Consistent marginals for the spin-(½, ½, 1, 3/2) compass tetramerized chain with a field along z

Each cell n ∈ ℤ has spins aₙ, bₙ, cₙ and dₙ of lengths ½, ½, 1 and 3/2 (ħ = 1), and

H = Σₙ [−aˣₙbˣₙ − bˣₙcˣₙ − cˣₙdˣₙ + 0.5 dᶻₙaᶻₙ₊₁ − 0.25 (aᶻₙ + bᶻₙ + cᶻₙ + dᶻₙ)].

Bound the ground-state energy per cell, e, by requiring a cluster's density matrix to look translation invariant.

Gaps and percentages come from the printed, rounded numbers, unless stated otherwise.

On the consecutive sites d₁, a₂, b₂, c₂, d₂ (written d₁…d₂), sharing each term equally among its copies gives

K = −aˣ₂bˣ₂ − bˣ₂cˣ₂ − cˣ₂dˣ₂ + (1/2) dᶻ₁aᶻ₂ − (1/4) (aᶻ₂ + bᶻ₂ + cᶻ₂) − (1/8) (dᶻ₁ + dᶻ₂),

whose translates add up to H. The sectors of K begin at −2.58081 for even parity of the number of steps down from all spins up and −2.58084 for odd. So e ≥ −2.5809 (bounds are verified and rounded outwards). Averaged over translations, the true state has the same reduced density matrix (marginal) on d₁ and d₂, and minimizing ⟨K⟩ under that condition raises the bound to −2.35545. To see what matters, each row below requires one more operator to have the same mean on all its copies in the cluster. Each was picked for its gain and simplicity, from up to 13 tried at that step.

operator | copies' means in the previous optimal density matrix | e ≥ | part of the full gain so far | lost if only this row is dropped (from unrounded values)
(dˣₙ)² | 0.75, 2.23 | −2.3874 | 86% | 21%
dᶻₙ | 0.34, 0.47 | −2.3802 | 89% | 9%
(dᶻₙ)² | 1.26, 0.85 | −2.3587 | 99% | 10%

The multipliers of these conditions add terms that cancel between translates. Rounded, they give the certificate

K′ = −aˣ₂bˣ₂ − bˣ₂cˣ₂ − cˣ₂dˣ₂ + 0.5 dᶻ₁aᶻ₂ − 0.25 aᶻ₂ − 0.25 bᶻ₂ − 0.25 cᶻ₂ − 0.25 dᶻ₁ − 0.45 (dˣ₁)² + 0.45 (dˣ₂)² + 0.05 (dᶻ₁)² − 0.05 (dᶻ₂)².

The sectors of K′ begin at −2.3661 for even parity and −2.3661 for odd. So e ≥ −2.3661. The last row's −2.3587 uses the multipliers before rounding, and the full −2.35545 uses all the conditions, in separate certificates.

Matrix-product states of bond dimension χ give e ≤ −2.354708 (χ = 2), −2.354755 (χ = 4), −2.354756 (χ = 8) and −2.354757 (χ = 16 to 32). The best product state found has −2.325920, so the correlation energy is about 0.028837. The table's three lower bounds impose no condition, equal means for the terms of H, and equal marginals. The gap from the third to −2.354757 is given relative to the correlation energy.

best cluster tried of each length | states | no condition | terms of H | marginals | gap | time
d₁…d₂ | 192 | −2.5809 | −2.510 | −2.35545 | 2.4% | 0.2 s
c₁…d₂ | 576 | −2.375 | −2.35571 | −2.354759 | 0.0069% | 3 s

Hence −2.354759 ≤ e ≤ −2.354757. The lower bound comes from the marginals on c₁…d₂, by a separate certificate that is not printed. On c₁…d₂, operators outside H close 99.8% of the gap left at −2.35571.

uncertified mean (a selection) | optimum on 5 spins | on 6 | trial state
aˣₙbˣₙ | 0.234 | 0.234 | 0.234
bˣₙcˣₙ | 0.488 | 0.488 | 0.488
cˣₙdˣₙ | 1.437 | 1.439 | 1.439
dᶻₙaᶻₙ₊₁ | −0.094 | −0.092 | −0.092
aᶻₙ | 0.076 | 0.078 | 0.078
bᶻₙ | 0.086 | 0.085 | 0.085
cᶻₙ | 0.132 | 0.130 | 0.130
dᶻₙ | 0.306 | 0.297 | 0.297

The optimum has entropy 1.00 bits on d₁…d₂ but 1.13 on d₁, a drop that no translation-invariant state can have. On c₁…d₂ the drop is 0.13 bits.

With coefficient g on O = aᶻₙ + bᶻₙ + cᶻₙ + dᶻₙ, equal marginals within c₁…d₂ and freshly optimized trial states with χ ≤ 16 give:

g | e ≥ | e ≤ | product state | gap | ⟨O⟩ at the optimum | in the trial state
−0.125 | −2.299584 | −2.299582 | −2.269003 | 0.0065% | 0.294 | 0.294
−0.25 | −2.354759 | −2.354738 | −2.325920 | 0.073% | 0.590 | 0.590
−0.375 | −2.447477 | −2.447440 | −2.420497 | 0.14% | 0.896 | 0.895
−0.5 | −2.57960 | −2.57939 | −2.55235 | 0.78% | 1.223 | 1.220
−0.75 | −2.97658 | −2.97567 | −2.92584 | 1.8% | 1.975 | 1.975